Building a superpotential for a linear potential with an exponential centre in two dimensions, one function at a time

In the continuum in two dimensions, H = −∇² + V(r) (ħ = 1, mass ½), with V(r) = r + e^(−3r). Bound the lowest level E with m = 0 and with |m| = 1 by factorizing H. Errors are relative to the kinetic energy.

Bounds are rounded outwards (lower ones down, upper ones up). Errors come from the printed numbers, unless stated otherwise.

For m = 0 and any φ(r), let A = d/dr − 1/(2r) + φ. On reduced radial functions H = A†A + L, where L = V + φ′ + φ/r − φ², so E ≥ inf L (Barta), as A†A ≥ 0. If the solution of Au = 0 has a finite norm and energy, it gives the upper bound ⟨L⟩. Maximizing inf L is a convex problem. Of 32 candidate terms, each step adds the one that does best and can be rounded and proved in interval arithmetic, with near ties going to the shorter formula. A few of the others, picked by rank, are compared with it, using unrounded and uncertified optima. The tables give each step's bounds, L at a few radii, and the time to round and prove the lower bound. Errors are measured from the middle of the node count's interval.

1. Alone, r/(25 + r²) leaves an error of 4.9%. Using r e^(−0.04r²) instead would make it 1.1 times as large, and using r e^(−0.2r) instead would make it 2.9 times as large. With φ = 15.1r/(25 + r²), L = r + 30.2/(25 + r²) − 258.21r²/(25 + r²)² + e^(−3r) ≥ 1.809, tightest at r ≈ 0.63 and 2.3. Here u = √r (25 + r²)^(−7.55).
2. Adding r e^(−5r) removes 38% of the error. That gain would be 57% as large with r/(0.04 + r²), under 1% with e^(−r) and under 1% with a constant. With φ = 15.01r/(25 + r²) − 0.19r e^(−5r), L = r + 30.02/(25 + r²) − 255.3201r²/(25 + r²)² + e^(−3r) − 0.38e^(−5r) + 0.95r e^(−5r) + 5.7038r²e^(−5r)/(25 + r²) − 0.0361r²e^(−10r) ≥ 1.819, tightest at r ≈ 0.65 and 2.2. Here u = √r (25 + r²)^(−7.505) exp(−0.0076e^(−5r) − 0.038r e^(−5r)).
3. Adding a constant removes 19% of the error. That gain would be 101% as large with √(1 + r) (a longer formula, which leaves nearly the same error), 73% with r/√(4 + r²) and under 1% with 1/r. With φ = 14.7r/(25 + r²) − 0.39r e^(−5r) + 0.0165, L = 0.0165/r − 0.00027225 + r + 29.4/(25 + r²) − 0.4851r/(25 + r²) − 245.49r²/(25 + r²)² + e^(−3r) − 0.78e^(−5r) + 1.96287r e^(−5r) + 11.466r²e^(−5r)/(25 + r²) − 0.1521r²e^(−10r) ≥ 1.822, tightest at r ≈ 0.099, 0.82 and 2.1.

A validated node count gives 1.835120 < E < 1.835121, with a kinetic energy near 0.532.
step | lower | error | upper | error | L(0.09) | L(0.54) | L(1.1) | L(1.9) | L(3) | time
1 | 1.809 | 4.9% | 1.83546 | 0.064% | 2.058 | 1.814 | 1.834 | 1.820 | 1.878 | 10 ms
2 | 1.819 | 3.0% | 1.83549 | 0.069% | 1.864 | 1.822 | 1.836 | 1.827 | 1.895 | 30 ms
3 | 1.822 | 2.5% | 1.83560 | 0.090% | 1.824 | 1.836 | 1.828 | 1.825 | 1.916 | 50 ms

Refitting without one term multiplies the final unrounded error by 34 (r/(25 + r²)), 2.1 (r e^(−5r)) and 1.3 (a constant).

For |m| = 1, L = V + φ′ + 3φ/r − φ².

1. Alone, r/(25 + r²) leaves an error of 3.8%. Using r e^(−0.04r²) instead would make it 1.5 times as large, and using r e^(−0.2r) instead would make it 2.3 times as large. With φ = 14.05r/(25 + r²), L = r + 56.2/(25 + r²) − 225.5025r²/(25 + r²)² + e^(−3r) ≥ 2.854, tightest at r ≈ 0.61 and 2.4. Here u = r^(3/2) (25 + r²)^(−7.025).
2. Adding r e^(−0.04r²) removes 36% of the error. That gain would be 44% as large with r e^(−2r). With φ = 31r/(25 + r²) − 0.6745r e^(−0.04r²), L = r − 2.698e^(−0.04r²) + 0.05396r²e^(−0.04r²) − 0.45495025r²e^(−0.08r²) + 124/(25 + r²) + 41.819r²e^(−0.04r²)/(25 + r²) − 1023r²/(25 + r²)² + e^(−3r) ≥ 2.867, tightest at r ≈ 0.62 and 2.8. Here u = r^(3/2) (25 + r²)^(−31/2) exp(−8.43125e^(−0.04r²)).
3. Adding r e^(−r²) removes 71% of the error. That gain would be 90% as large with r e^(−2r). With φ = 31.2r/(25 + r²) − 0.6893r e^(−0.04r²) + 0.04r e^(−r²), φ′ = −31.2(5 + r)(r − 5)/(25 + r²)² + 0.027572(2r² − 25)e^(−0.04r²) + 0.04(1 − 2r²)e^(−r²) and L ≥ 2.8832, tightest at r ≈ 1.2 and 2.5.

A validated node count gives 2.8897401 < E < 2.8897402, with a kinetic energy near 0.941.
step | lower | error | upper | error | L(0.5) | L(1.2) | L(1.9) | L(2.7) | L(4) | time
1 | 2.854 | 3.8% | 2.8937 | 0.42% | 2.860 | 2.888 | 2.873 | 2.864 | 3.224 | 10 ms
2 | 2.867 | 2.4% | 2.889790 | 0.0053% | 2.874 | 2.903 | 2.896 | 2.868 | 2.901 | 20 ms
3 | 2.8832 | 0.70% | 2.889771 | 0.0033% | 2.9488 | 2.8836 | 2.8881 | 2.8843 | 2.9331 | 50 ms

At step 3 the dual optimum (uncertified), the lowest-energy distribution that these terms can't rule out, puts probabilities 0.4307, 0.5638 and 0.0055 at r ≈ 1.12, 2.50 and 6.16. Its ⟨r⟩ ≈ 1.93 and ⟨V⟩ ≈ 1.94 compare with the true 1.93 and 1.95.

These factorizations alone put the excitation energy between 1.047 and 1.068.